An electron in a layer with an electric field and a magnetic field: local-energy bounds

In effective atomic units, H = −½ d²/dz² + 10z + 8z² acts in the 1D continuum region 0 < z < 1, with ψ = 0 on both walls. The electric force is 10, towards the left wall. A magnetic field B = 4 lies in the plane of the walls, and the momentum along them centres its parabola at z = 0. Bound E, the lowest level, from both sides.

Bounds, including intermediate ones, are rounded outwards (lower ones down, upper ones up). Gaps and shortfalls come from the printed numbers.

Since 10z + 8z² ≥ 0, and the lowest level without it is at least 4.934, E ≥ 4.934.

Put z = x and write ψ = f(x). On 0 < x < 1,
  Hf = [−f″ + (20x + 16x²)f]/2.
The boundary conditions are f(0) = 0 and f(1) = 0. If f > 0 inside, E lies between the extremes of the local energy e = Hf/f (Barta). For e to stay finite, f needs f″(0) = 0 and f″(1) = 0.

Degree 4 allows:
  f = x(1 − x)(1 + x − x²) = x − 2x³ + x⁴,
  f′ = 1 − 6x² + 4x³,
  f″ = −12x + 12x²,
  2·Hf = 12x + 8x² + 16x³ − 40x⁴ − 12x⁵ + 16x⁶,
  e = (6 + 10x + 18x² − 2x³ − 8x⁴)/(1 + x − x²).
Expand both polynomials in x^j(1 − x)^(4 − j):
j | numerator | denominator | ratio
0 | 6 | 1 | 6.0
1 | 34 | 5 | 6.8
2 | 84 | 8 | 10.5
3 | 88 | 5 | 17.6
4 | 24 | 1 | 24.0
The denominators are positive, so f has no other zero and e is a weighted mean of the ratios. Rows 0 and 4 prove 6.0 ≤ E ≤ 24.0.

Degree 8 does better:
  f = x(1 − x)(12 + 12x − 34x² − 17x³ + 71x⁴ − 52x⁵ + 13x⁶) = 12x − 46x³ + 17x⁴ + 88x⁵ − 123x⁶ + 65x⁷ − 13x⁸,
  f′ = 12 − 138x² + 68x³ + 440x⁴ − 738x⁵ + 455x⁶ − 104x⁷,
  f″ = −276x + 204x² + 1760x³ − 3690x⁴ + 2730x⁵ − 728x⁶,
  2·Hf = 276x + 36x² − 1568x³ + 2770x⁴ − 3126x⁵ + 2760x⁶ − 1052x⁷ − 668x⁸ + 780x⁹ − 208x¹⁰,
  e = (138 + 156x − 628x² + 757x³ − 806x⁴ + 574x⁵ + 48x⁶ − 286x⁷ + 104x⁸)/(12 + 12x − 34x² − 17x³ + 71x⁴ − 52x⁵ + 13x⁶).
Expand both polynomials in x^j(1 − x)^(8 − j):
j | numerator | denominator | ratio
0 | 138 | 12 | 11.500
1 | 1260 | 108 | 11.667
2 | 4328 | 386 | 11.212
3 | 7993 | 703 | 11.370
4 | 8679 | 736 | 11.792
5 | 5548 | 474 | 11.705
6 | 2224 | 191 | 11.644
7 | 521 | 45 | 11.578
8 | 57 | 5 | 11.400
Rows 2 and 4, rounded outwards, prove 11.212 ≤ E ≤ 11.793. Subdivision sharpens that to 11.400 ≤ E ≤ 11.642, with e least at x = 1.

The next level is Δ ≈ 15.9 higher. Polynomials fitted to flatten e about a numerical solution's energy, checked exactly, give:
degree | lower | upper | gap/Δ | seconds
6 | 10.8 | 12.8 | 0.13 | 0.009
8 | 11.480 | 11.570 | 0.0057 | 0.01
10 | 11.5222 | 11.5278 | 3.5e-4 | 0.01
12 | 11.52482 | 11.52508 | 1.6e-5 | 0.02
15 | 11.52495445 | 11.52495481 | 2.3e-8 | 0.03

At E ≈ 11.525 the eigenfunction's series begins x − 3.84x³ + 1.67x⁴ + 5.23x⁵, and f/12 begins x − 3.83x³ + 1.42x⁴ + 7.33x⁵. The printed f of degree 8 has ⟨z⟩ ≈ 0.4286, against 0.4273 for the eigenfunction (both uncertified). Its bounds are 0.015 Δ apart, while its mean energy is only 1.5e-5 Δ above E (from unrounded values). The comparison bound falls short of the best upper bound by 0.41 Δ (potential's minimum).

Local-energy bounds on the same level as the outer wall moves:
outer wall's z | lower | upper
0.7 | 14.552 | 14.553
0.9 | 12.012 | 12.013
1 | 11.524 | 11.525
1.3 | 11.119 | 11.120